CH₄⁹⁺ as a bow tie, lowest π state: a lower bound from the local energy of a combination of Slater functions

An electron moves around these fixed nuclei, with positions (x, y, z) in bohr:
  1: charge 6 at (0, 0, 0)
  2: charge 1 at (1.57, 0.72, 0)
  3: charge 1 at (1.57, −0.72, 0)
  4: charge 1 at (−1.57, 0.72, 0)
  5: charge 1 at (−1.57, −0.72, 0)
E is the lowest level that is odd in z. In atomic units, without the constant repulsion between the nuclei, H = −∇²/2 + V, where V is the sum over the nuclei of −(charge)/(distance from the nucleus). The lowest such state is χ = z times a positive function, as it has no nodes beyond those that its symmetry forces. Since ∇²χ = 0, ∇²(χf) = χΔf, where Δf = ∇²f + 2∇χ·∇f/χ.
A variational calculation with many Gaussians gives E ≈ −6.695 (computed). The task is to prove a lower bound without a basis set.

Terms that are alike share a coefficient, and are written as sums:
  Σ is over all the nuclei
  Σ_A is over nucleus 1
  Σ_B is over nuclei 2, 3, 4 and 5
  Σ_K is over the pairs (2, 3) and (4, 5), 1.4 apart
  Σ_L is over the pairs (1, 2), (1, 3), (1, 4) and (1, 5), 1.7 apart
  Σ_T is over the triples (1, 2, 3) and (1, 4, 5)
Inside a sum, a, b and d are the electron's distances from the first, second and third nucleus. So |∇a| = 1 and Δa = 4/a, and c = ∇a·∇b is the cosine of the angle between the directions to the two nuclei. Also r² = x² + y² + z².

For a positive function P, which may have cusps but no kink across a surface, the local energy of φ = χP is
  W = Hφ/φ = V − ΔP/(2P).
For any state ψ of this symmetry, integration by parts gives ⟨ψ|H − W|ψ⟩ = ∫|∇ψ − ψ∇φ/φ|²/2 ≥ 0, so E ≥ inf W (Barta's inequality). If P is a linear combination of fixed functions, W ≥ a given bound is one linear constraint on the coefficients for each point, so the best bound comes from linear programs, and needs no integrals. Only a few constraints are active. Adding a multiple of f to P changes W at the rate ((V − W)f − Δf/2)/P. The sum of these rates, weighted by the active constraints' Lagrange multipliers, is the rate at which the best bound starts to change, so it gives the coefficient's sign. The exception is an f that outgrows P far away, as a negative coefficient would then make P negative. Limits are for ε → 0⁺. Where W diverges, the constraint is that its leading coefficient is not negative, and the rates are those of that coefficient. The rates use the printed coefficients. Multipliers and optimized values are only computed. The multipliers add up to 1, apart from those where W diverges, and negligible ones are left out. “Proved” means that P > 0 and W ≥ the bound were verified for all configurations by interval arithmetic on boxes, with 1/r as a coordinate far away, and with each pole bounded through its coefficient. Proved bounds are rounded down, and the gaps and their percentages come from the bounds and E as printed.

Far away, W tends to −k²/2 if P falls off as exp(−kr), so the bound can only approach E if k ≤ √(−2E) ≈ 3.66. Start with equal orbitals on all the nuclei, P = Σ(exp(−3.4a)). At a nucleus, W has a pole with coefficient 6.8/P minus the charge. For one nucleus of each kind:
  nucleus 1: P ≈ 1.011, coefficient 0.726
  nucleus 2: P ≈ 1.010, coefficient 5.733
No pole is negative, and E ≥ −8.49 is proved, which leaves a gap of 1.8 to the computed E. W is lowest at (0.7, 0, 0), 0.70 from nucleus 1, which is constraint (1).

Each new term comes from a scan of simple ones, with exponents and constants sized from the variational calculation. Every candidate in turn is added, with all the coefficients roughly optimized, and is set aside if that fails or makes them very large. One of the rest is picked by how close its bound comes to the computed E, with a penalty for a long formula. The other candidates shown are sampled afterwards, favouring those that gain, but leaving out any that beat it or nearly tie. Pairs of the candidates shown are tried too, though some may be skipped. A pair is kept only if it looks clearly better than those tried that include the term picked and have no tiny coefficient. The search also tries dropping a term that it added earlier. These tries are reported only when they are adopted.

Round 1. About 80 candidates are tried for a term βf, including these:
  f = Σ_B(a² exp(−3.4a)), Δf = Σ_B((10 − 27.2a + 11.56a²) exp(−3.4a)). It outgrows P far away, so β ≥ 0.
  f = Σ_T(exp(−1.2a − 1.2b − 1.2d)).
  f = Σ_L(exp(−2.72a − 0.68b)), Δf = Σ_L((−10.88/a − 2.72/b + 0.4624(17 + 8c)) exp(−2.72a − 0.68b)).
  f = Σ_B(a exp(−6a)), Δf = Σ_B((4/a − 36 + 36a) exp(−6a)).
  f = Σ_K(ab exp(−5a − 5b)), Δf = Σ_K((4a/b + 4b/a − 10a(3 + c) − 10b(3 + c) + 2c + 50ab(1 + c)) exp(−5a − 5b)).
  f = z² exp(−6√(0.5 + r²)), Δf = (6 + 36r²z²/(0.5 + r²) + 6r²z²/((0.5 + r²)√(0.5 + r²)) − 54z²/√(0.5 + r²)) exp(−6√(0.5 + r²)).
With all the coefficients optimized again:
  f | rate at (1) | best β | bound
  Σ_B(a² exp(−3.4a)) | −0.25 | no gain (meaning under about 1% of what is left to gain)
  Σ_T(exp(−1.2a − 1.2b − 1.2d)) | 0.96 | 1.6 | −7.71
  Σ_L(exp(−2.72a − 0.68b)) | 3.8 | 1.1 | −6.99
  Σ_B(a exp(−6a)) | −0.12 | −5.3 | −7.73
  Σ_K(ab exp(−5a − 5b)) | −0.00087 | −92 | −8.40
  z² exp(−6√(0.5 + r²)) | −0.056 | −7.4 | −8.14
Keep Σ_L(exp(−2.72a − 0.68b)), so that P = Σ(exp(−3.4a)) + β Σ_L(exp(−2.72a − 0.68b)).
With β = 1.05, E ≥ −6.99 is proved, which leaves a gap of 0.30.
At the optimum, the active constraints are:
  (1) (0.7, 0, 0.8), 1.1 from nucleus 1: multiplier 1
  (2) (ε, 0, 0), on nucleus 1: the coefficient of 1/ε in W, multiplier 1.2

Round 2. About 80 candidates are tried for a term γf, including these:
  f = Σ_L(b² exp(−3.4a)), Δf = Σ_L((10 − 13.6b²/a + 11.56b² − 13.6bc) exp(−3.4a)). It outgrows P far away, so γ ≥ 0.
  f = y² exp(−6√(0.5 + r²)), Δf = (2 + 36r²y²/(0.5 + r²) + 6r²y²/((0.5 + r²)√(0.5 + r²)) − 54y²/√(0.5 + r²)) exp(−6√(0.5 + r²)).
  f = y² exp(−6√(1 + r²)), Δf = (2 + 36r²y²/(1 + r²) + 6r²y²/((1 + r²)√(1 + r²)) − 54y²/√(1 + r²)) exp(−6√(1 + r²)).
  f = Σ_A(a exp(−6a)), Δf = Σ_A((4/a − 36 + 36a) exp(−6a)).
  f = Σ_L(b exp(−3.4a)), Δf = Σ_L((4/b − 13.6b/a + 11.56b − 6.8c) exp(−3.4a)). It outgrows P far away, so γ ≥ 0.
With all the coefficients optimized again:
  f | rates at (1), (2) | weighted sum | best γ | bound
  Σ_L(b² exp(−3.4a)) | 1.0, 4.1 | 5.9 | 3.7 | −6.933
  y² exp(−6√(0.5 + r²)) | −0.0042, 0 | −0.0042 | no gain
  y² exp(−6√(1 + r²)) | −0.0014, 0 | −0.0014 | no gain
  Σ_A(a exp(−6a)) | −0.060, −0.87 | −1.1 | −0.019 | −6.973
  Σ_L(b exp(−3.4a)) | −0.20, 2.4 | 2.7 | 7.8 | −6.770
Keep Σ_L(b exp(−3.4a)), so that P = Σ(exp(−3.4a)) + β Σ_L(exp(−2.72a − 0.68b)) + γ Σ_L(b exp(−3.4a)).
With γ = 8 and β = 34, E ≥ −6.772 is proved, which leaves a gap of 0.077.
At the optimum, the active constraint is:
  (1) (0, 0, 0.6), 0.60 from nucleus 1: multiplier 1

Round 3. About 80 candidates are tried for a term δf, including these:
  f = x² exp(−6√(0.5 + r²)), Δf = (2 + 36r²x²/(0.5 + r²) + 6r²x²/((0.5 + r²)√(0.5 + r²)) − 54x²/√(0.5 + r²)) exp(−6√(0.5 + r²)).
  f = r² exp(−3.4√(0.5 + r²)), Δf = (10 + 11.56r⁴/(0.5 + r²) + 3.4r⁴/((0.5 + r²)√(0.5 + r²)) − 30.6r²/√(0.5 + r²)) exp(−3.4√(0.5 + r²)). It outgrows P far away, so δ ≥ 0.
  f = Σ_L(exp(−3.4a)/(2 + b)), Δf = Σ_L((−13.6/(a(2 + b)) + 11.56/(2 + b) − 4/(b(2 + b)²) + 6.8c/(2 + b)² + 2/(2 + b)³) exp(−3.4a)).
  f = Σ_L((a² − b²) exp(−6a)), Δf = Σ_L((−48a + 24b²/a + 36a² − 36b² + 24bc) exp(−6a)).
  f = Σ_L(exp(−3.4a)/(0.5 + b)), Δf = Σ_L((−13.6/(a(0.5 + b)) + 11.56/(0.5 + b) − 4/(b(0.5 + b)²) + 6.8c/(0.5 + b)² + 2/(0.5 + b)³) exp(−3.4a)).
  f = Σ_A(a exp(−10a)), Δf = Σ_A((4/a − 60 + 100a) exp(−10a)).
One more from the sample is left out, because its weighted sum of rates is unreliable.
With all the coefficients optimized again:
  f | rate at (1) | best δ | bound
  x² exp(−6√(0.5 + r²)) | −0.00025 | −120 | −6.766
  r² exp(−3.4√(0.5 + r²)) | −0.0060 | no gain
  Σ_L(exp(−3.4a)/(2 + b)) | 0.00056 | no gain
  Σ_L((a² − b²) exp(−6a)) | 0.072 | 0.24 | −6.750
  Σ_L(exp(−3.4a)/(0.5 + b)) | −0.00082 | no gain
  Σ_A(a exp(−10a)) | −0.0011 | −22 | −6.744
Keep Σ_A(a exp(−10a)), so that P = Σ(exp(−3.4a)) + β Σ_L(exp(−2.72a − 0.68b)) + γ Σ_L(b exp(−3.4a)) + δ Σ_A(a exp(−10a)).
With δ = −20, γ = 5.7 and β = 24.4, E ≥ −6.744 is proved, which leaves a gap of 0.049.
At the optimum, the active constraints are:
  (1) (0, 0, 0.6), 0.60 from nucleus 1: multiplier 0.87
  (2) (0, 0, 0.3), 0.30 from nucleus 1: multiplier 0.13

Round 4. So far k = 3.4. Try other values in P = Σ(exp(−ka)) + β Σ_L(exp(−0.8ka − 0.2kb)) + γ Σ_L(b exp(−ka)) + δ Σ_A(a exp(−10a)), optimizing the coefficients for each:
  k = 2.6: −9.349
  k = 2.9: set aside (meaning that the optimization failed, or made a coefficient far larger)
  k = 3.1: −7.397
  k = 3.4: −6.744
  k = 3.6: set aside
So k stays at 3.4.

Round 5. About 80 candidates are tried for a term ηf, including these:
  f = Σ_K((a − b) exp(−3.4a) + (b − a) exp(−3.4b)), Δf = Σ_K((4/a − 13.6(a − b)/a − 4/b + 6.8(c − 1) + 11.56(a − b)) exp(−3.4a) + (−4/a + 4/b − 13.6(b − a)/b + 6.8(c − 1) + 11.56(b − a)) exp(−3.4b)).
  f = Σ_L((b² − a²) exp(−6b)), Δf = Σ_L((24a²/b − 48b − 36a² + 24ac + 36b²) exp(−6b)).
  f = Σ_K((a² − b²) exp(−6a) + (b² − a²) exp(−6b)), Δf = Σ_K((−48a + 24b²/a + 36a² − 36b² + 24bc) exp(−6a) + (24a²/b − 48b − 36a² + 24ac + 36b²) exp(−6b)).
  f = Σ_L(exp(−3a − 3b)), Δf = Σ_L((−12/a − 12/b + 18 + 18c) exp(−3a − 3b)).
The rates are left out, because not all their weighted sums are reliable.
With all the coefficients optimized again:
  f | best η | bound
  Σ_K((a − b) exp(−3.4a) + (b − a) exp(−3.4b)) | 0.50 | −6.736
  Σ_L((b² − a²) exp(−6b)) | 0.17 | −6.741
  Σ_K((a² − b²) exp(−6a) + (b² − a²) exp(−6b)) | 0.24 | −6.741
  Σ_L(exp(−3a − 3b)) | 8.3 | −6.740
Keep Σ_K((a − b) exp(−3.4a) + (b − a) exp(−3.4b)), so that P = Σ(exp(−3.4a)) + β Σ_L(exp(−2.72a − 0.68b)) + γ Σ_L(b exp(−3.4a)) + δ Σ_A(a exp(−10a)) + η Σ_K((a − b) exp(−3.4a) + (b − a) exp(−3.4b)).
With η = 0.5, δ = −40, γ = 10.6 and β = 42.8, E ≥ −6.736 is proved, which leaves a gap of 0.041.

So far, P = Σ(exp(−3.4a)) + 42.8 Σ_L(exp(−2.72a − 0.68b)) + 10.6 Σ_L(b exp(−3.4a)) − 40 Σ_A(a exp(−10a)) + 0.5 Σ_K((a − b) exp(−3.4a) + (b − a) exp(−3.4b))
gives E ≥ −6.736. The gap is 0.61% of the binding energy, −E.

The search went further. Those steps are left out, as each gained little or was not proved, but they did lead to a better bound. The best one proved is E ≥ −6.735, which leaves a gap of 0.040, and comes from
  P = Σ(exp(−3.4a)) + 34 Σ_L(exp(−2.72a − 0.68b)) + 8 Σ_L(b exp(−3.4a)) − 30 Σ_A(a exp(−10a)) + 0.48 Σ_K((a − b) exp(−3.4a) + (b − a) exp(−3.4b)) − 0.4 Σ_L((a + b) exp(−1.7a − 1.7b)).